A Delsarte–Yudin test of a Reed–Solomon code of length 4 and dimension 2 over GF(7) as a ground state of 1/r on S²³

N = 49 classical particles lie on the unit sphere in ℝ²⁴, and r is the chord between two. The energy E sums 1/r over all 1176 pairs, and E₀ is its minimum. The candidate is the values of all polynomials of degree below 2 over GF(7) at 4 fixed points, with each symbol replaced by a vertex of a regular simplex in ℝ⁶ centred at 0 and the whole vector normalized.

Bounds are rounded outwards (lower ones down, upper ones up). Unlike other decimals, differences from a bound (also as percentages) use its printed value.

Words that differ in w places have the inner product 1 − (7/24)w. Any 2 symbols determine a word, so inclusion–exclusion counts its partners as 24 at w = 3, 24 at w = 4.

With t = x·y = 1 − r²/2, a pair has f(t) = 1/(2 − 2t)^(1/2). The zonal polynomials of S²³ are P₁ = t, P₂ = (24t² − 1)/23, P₃ = (26t³ − 3t)/23, P₄ = (728t⁴ − 156t² + 3)/575, … Decimals are calculated from unrounded values, and then rounded.
t | partners n | f | P₂ | P₃ | P₄
−1/6 | 24 | 0.6546537 | −1/69 | 41/2484 | −5/3726
1/8 | 24 | 0.7559289 | −5/184 | −83/5888 | 379/294400
So E/N = ½ Σ n f = 16.92699. The candidate's structure factors S_k = 1 + Σ n P_k are S₁ = 0, S₂ = 0, S₃ = 7007/6624, S₄ = 992299/993600, so it's a 2-design. Any configuration's S_k are sums of squares, and for h = Σ c_k P_k,
2E/N = 49c₀ − h(1) + Σ n (f − h) + Σ_(k≥1) c_k S_k.
A bound needs h ≤ f and c₁, c₂, … ≥ 0.

Interpolating f at its own −1/6, −1/6, 1/8, 1/8 gives Newton coefficients 0.6546537, 0.2805659, 0.2285611, 0.2123703, and h = 0.718393 + 0.3783076 P₁ + 0.2614381 P₂ + 0.1878661 P₃. It proves E₀/N ≥ 16.8276, and misses the candidate by (c₃S₃)/2 ≈ 0.0994.

In an ideal 3-design, the 48 partners would have Σt = −1, Σt² = 25/24, Σt³ = −1. Gauss quadrature puts them at the roots of 576t² + 552t − 1, that is at −0.9601, 0.0018, with weights 1.13, 46.87. Let h touch f nearby. The divided differences of f at −14/15, −14/15, 0, 0 are
order 0: 0.5085476, 0.5085476, 0.7071068, 0.7071068
order 1: 0.1315209, 0.212742, 0.3535534
order 2: 0.08702251, 0.1508694
order 3: 0.06840738
Newton's products expand as
t + 14/15 = 14/15 + P₁
(t + 14/15)² = 1643/1800 + (28/15) P₁ + (23/24) P₂
(t + 14/15)²t = 7/90 + (5771/5850) P₁ + (161/90) P₂ + (23/26) P₃
So h = 0.7160533 + 0.3614465 P₁ + 0.2057698 P₂ + 0.06051422 P₃. The slack f − h = (t + 14/15)²t² f⁽⁴⁾(ξ)/24 is nonnegative, like every derivative of f. Hence E₀/N ≥ (49c₀ − h(1))/2 ≈ (49 × 0.7160533 − 1.343784)/2, and
16.8714 ≤ E₀/N ≤ 16.9270.

These bounds differ by 0.0556, which is 17% of the 0.335 saved over random positions. Of the slack, 17.8% comes from t = −1/6, 24.6% from t = 1/8 and 57.6% from S₃. The candidate is not a ground state: numerical descent reaches a verified E/N ≤ 16.8737, which is below the candidate's E/N by 0.0533, or 96% of the gap. So 16.8714 ≤ E₀/N ≤ 16.8737.

Lower degrees give 16.79 (degree 1, contacts at −0.021) and 16.870 (degree 2, contacts at −1, 0.001).